Effective mass along ∇x from the ground state's density, in a tetragonal lattice with space group P4̄

In the infinite continuum, H = −∇² + (∇²√ρ)/√ρ has ground state √ρ, where

ρ = 1 − 0.15 C₁ − 0.08 C₂ + 0.25 C₃ + 0.5 C₄
C₁ = cos z
C₂ = cos x + cos y
C₃ = cos x sin z − cos y sin z
C₄ = sin x sin y sin z

The coordinates are the phases of the reciprocal basis vectors, in which ∇² = ∂x² + ∂y² + 0.25∂z². For small k along ∇x the lowest band is φ|k|². Bound φ = m/m*, which is also a mean-field condensate's superfluid fraction at this density.

Bounds are rounded outwards (lower ones down, upper ones up). Percentages come from the printed numbers.

For periodic u, the state √ρ exp(iκ(x + u)) has energy κ²J, where J = ⟨ρ|∇(x + u)|²⟩ is a mean over the cell. The best u is exact to order κ², so φ = min J. Subdividing the cell proves 0.34 ≤ ρ ≤ 1.66, so φ ≥ 0.34. By Cauchy–Schwarz, any conserved current also gives a lower bound. A uniform one gives φ ≥ 1/⟨1/ρ⟩ ≥ 0.90, and straight streamlines (Leggett) the mean of each line's harmonic mean, φ ≥ 0.94. At fixed x, ρ averages to 1 − 0.08 cos x, so the best u(x) gives the harmonic mean of that, φ ≤ 0.997.

Any u has a residual r = ∇·ρ∇(x + u), and correcting it would lower J by exactly ⟨r (−∇·ρ∇)⁻¹ r⟩. Replacing ρ there by its extremes puts the minimum between J − R/0.34 and J − R/1.66, where R = ⟨r (−∇²)⁻¹ r⟩. These 37 waves are needed, with −∇²f = tf:

wave | t | mean square
f₁ = sin x | 1 | 1/2
f₂ = sin x sin z | 1.25 | 1/4
f₃ = sin(x + y) sin z | 2.25 | 1/4
f₄ = sin(x − y) sin z | 2.25 | 1/4
f₅ = sin y | 1 | 1/2
f₆ = sin x cos z | 1.25 | 1/4
f₇ = sin y sin z | 1.25 | 1/4
f₈ = sin(x + y) | 2 | 1/2
f₉ = sin x sin 2z | 2 | 1/4
f₁₀ = sin x cos 2z | 2 | 1/4
f₁₁ = sin(x − y) | 2 | 1/2
f₁₂ = sin y cos 2z | 2 | 1/4
f₁₃ = sin(x + y) sin 2z | 3 | 1/4
f₁₄ = sin(x + y) cos 2z | 3 | 1/4
f₁₅ = sin(x − y) sin 2z | 3 | 1/4
f₁₆ = sin(x − y) cos 2z | 3 | 1/4
f₁₇ = sin 2x | 4 | 1/2
f₁₈ = sin 2y | 4 | 1/2
f₁₉ = sin 2x sin z | 4.25 | 1/4
f₂₀ = sin(2x + y) | 5 | 1/2
f₂₁ = sin 2x cos 2z | 5 | 1/4
f₂₂ = sin(2x − y) | 5 | 1/2
f₂₃ = sin(x + 2y) | 5 | 1/2
f₂₄ = sin(x − 2y) | 5 | 1/2
f₂₅ = sin 2y cos 2z | 5 | 1/4
f₂₆ = sin(2x + y) sin z | 5.25 | 1/4
f₂₇ = sin(2x − y) sin z | 5.25 | 1/4
f₂₈ = sin(x + 2y) sin z | 5.25 | 1/4
f₂₉ = sin(x − 2y) sin z | 5.25 | 1/4
f₃₀ = sin(2x + y) cos 2z | 6 | 1/4
f₃₁ = sin(2x − y) cos 2z | 6 | 1/4
f₃₂ = sin(x + 2y) cos 2z | 6 | 1/4
f₃₃ = sin(x − 2y) cos 2z | 6 | 1/4
f₃₄ = sin(2x + 2y) | 8 | 1/2
f₃₅ = sin(2x − 2y) | 8 | 1/2
f₃₆ = sin(2x + 2y) cos 2z | 9 | 1/4
f₃₇ = sin(2x − 2y) cos 2z | 9 | 1/4

∇x·∇C₁ = 0, ∇x·∇C₂ = −f₁, ∇x·∇C₃ = −f₂ and ∇x·∇C₄ = 0.5 f₃ − 0.5 f₄. So u = 0 has r = 0.08 f₁ − 0.25 f₂ + 0.25 f₃ − 0.25 f₄ and R = 0.08²×(1/2)/1 + 0.25²×(1/4)/1.25 + 0.25²×(1/4)/2.25 + 0.25²×(1/4)/2.25 ≈ 0.02959, giving 0.912 ≤ φ ≤ 0.983, which gains nothing from below. Next vary u in f₁, f₂, f₃ and f₄.

−∇·(C₁∇f₁) = f₆
−∇·(C₂∇f₁) = (1/2) f₈ + (1/2) f₁₁ + f₁₇
−∇·(C₃∇f₁) = −(1/2) f₃ − (1/2) f₄ + f₁₉
−∇·(C₄∇f₁) = −(1/2) f₂₆ + (1/2) f₂₇
−∇·(C₁∇f₂) = (3/4) f₉
−∇·(C₂∇f₂) = (5/8) f₃ + (5/8) f₄ + (9/8) f₁₉
−∇·(C₃∇f₂) = −(1/4) f₈ − (1/4) f₁₁ + (3/8) f₁₄ + (3/8) f₁₆ + (1/2) f₁₇ − (5/8) f₂₁
−∇·(C₄∇f₂) = −(1/8) f₁₂ − (1/4) f₂₀ + (1/4) f₂₂ + (5/16) f₃₀ − (5/16) f₃₁
−∇·(C₁∇f₃) = (5/4) f₁₃
−∇·(C₂∇f₃) = (5/8) f₂ + (5/8) f₇ + (13/8) f₂₆ + (13/8) f₂₈
−∇·(C₃∇f₃) = −(1/4) f₁ + (1/4) f₅ + (3/8) f₁₀ − (3/8) f₁₂ + (3/4) f₂₀ − (3/4) f₂₃ − (7/8) f₃₀ + (7/8) f₃₂
−∇·(C₄∇f₃) = (1/4) f₁₇ + (1/4) f₁₈ − (5/16) f₂₁ − (5/16) f₂₅ − (1/2) f₃₄ + (9/16) f₃₆
−∇·(C₁∇f₄) = (5/4) f₁₅
−∇·(C₂∇f₄) = (5/8) f₂ − (5/8) f₇ + (13/8) f₂₇ + (13/8) f₂₉
−∇·(C₃∇f₄) = −(1/4) f₁ − (1/4) f₅ + (3/8) f₁₀ + (3/8) f₁₂ + (3/4) f₂₂ − (3/4) f₂₄ − (7/8) f₃₁ + (7/8) f₃₃
−∇·(C₄∇f₄) = −(1/4) f₁₇ + (1/4) f₁₈ + (5/16) f₂₁ − (5/16) f₂₅ + (1/2) f₃₅ − (9/16) f₃₇

With coefficients c₁, c₂, c₃ and c₄, J = 1 − 0.08 c₁ + 0.125 c₂ − 0.125 c₃ + 0.125 c₄ + 0.5 c₁² − 0.0625 c₁c₃ − 0.0625 c₁c₄ + 0.3125 c₂² − 0.025 c₂c₃ − 0.025 c₂c₄ + 0.5625 c₃² + 0.5625 c₄². Near its minimum, u = 0.08 f₁ − 0.2 f₂ + 0.11 f₃ − 0.11 f₄ has J ≈ 0.97041 and
r = 0.0025 f₃ − 0.0025 f₄ − 0.01375 f₅ + 0.012 f₆ + 0.011 f₇ − 0.0093 f₈ − 0.0225 f₉ − 0.0093 f₁₁ + 0.008125 f₁₂ + 0.020625 f₁₃ + 0.01875 f₁₄ − 0.020625 f₁₅ + 0.01875 f₁₆ + 0.0039 f₁₇ − 0.038 f₁₉ − 0.045625 f₂₀ + 0.003125 f₂₁ + 0.045625 f₂₂ + 0.020625 f₂₃ − 0.020625 f₂₄ + 0.0343 f₂₆ − 0.0343 f₂₇ + 0.0143 f₂₈ − 0.0143 f₂₉ + 0.0553125 f₃₀ − 0.0553125 f₃₁ − 0.0240625 f₃₂ + 0.0240625 f₃₃ + 0.0275 f₃₄ + 0.0275 f₃₅ − 0.0309375 f₃₆ − 0.0309375 f₃₇.
Then R ≈ 0.0015644 (its largest parts being 13% from f₂₀, 13% from f₂₂ and 8.1% from f₃₀), so 0.9658 ≤ φ ≤ 0.9695. The best u has the symmetry of ∇x·∇ρ, and all such waves up to a cutoff give:

symmetrized waves in u | J ≤ | φ ≥ | φ ≤ | width/(1 − φ) | time
16 with t ≤ 2.25 | 0.9702 | 0.9661 | 0.9694 | 11% | 1 ms
46 with t ≤ 5 | 0.9694 | 0.9673 | 0.9690 | 5.4% | 2 ms
110 with t ≤ 9 | 0.96869 | 0.96845 | 0.96864 | 0.60% | 2 ms
246 with t ≤ 15.25 | 0.968601 | 0.968571 | 0.968595 | 0.076% | 7 ms
370 with t ≤ 20 | 0.9685928 | 0.9685825 | 0.9685907 | 0.026% | 11 ms

So 1.0324278 ≤ m*/m ≤ 1.0324366. Second order in ρ − 1 gives 1 − 0.02959, which is provably too high, by about 5.8% of 1 − φ. Along ∇z, φ lies in [0.9782, 0.9783], so that direction is lighter.

Changing the modulation gives:

ρ | second order | certified φ
1 − 0.075 C₁ − 0.04 C₂ + 0.125 C₃ + 0.25 C₄ | 0.9926 | [0.9925, 0.9926]
1 − 0.08 C₂ + 0.25 C₃ + 0.5 C₄ | 0.9704 | [0.9687, 0.9688]
1 − 0.15 C₁ + 0.25 C₃ + 0.5 C₄ | 0.9736 | [0.9720, 0.9721]
1 − 0.15 C₁ − 0.08 C₂ + 0.5 C₄ | 0.9829 | [0.9823, 0.9824]
1 − 0.15 C₁ − 0.08 C₂ + 0.25 C₃ | 0.9843 | [0.9838, 0.9839]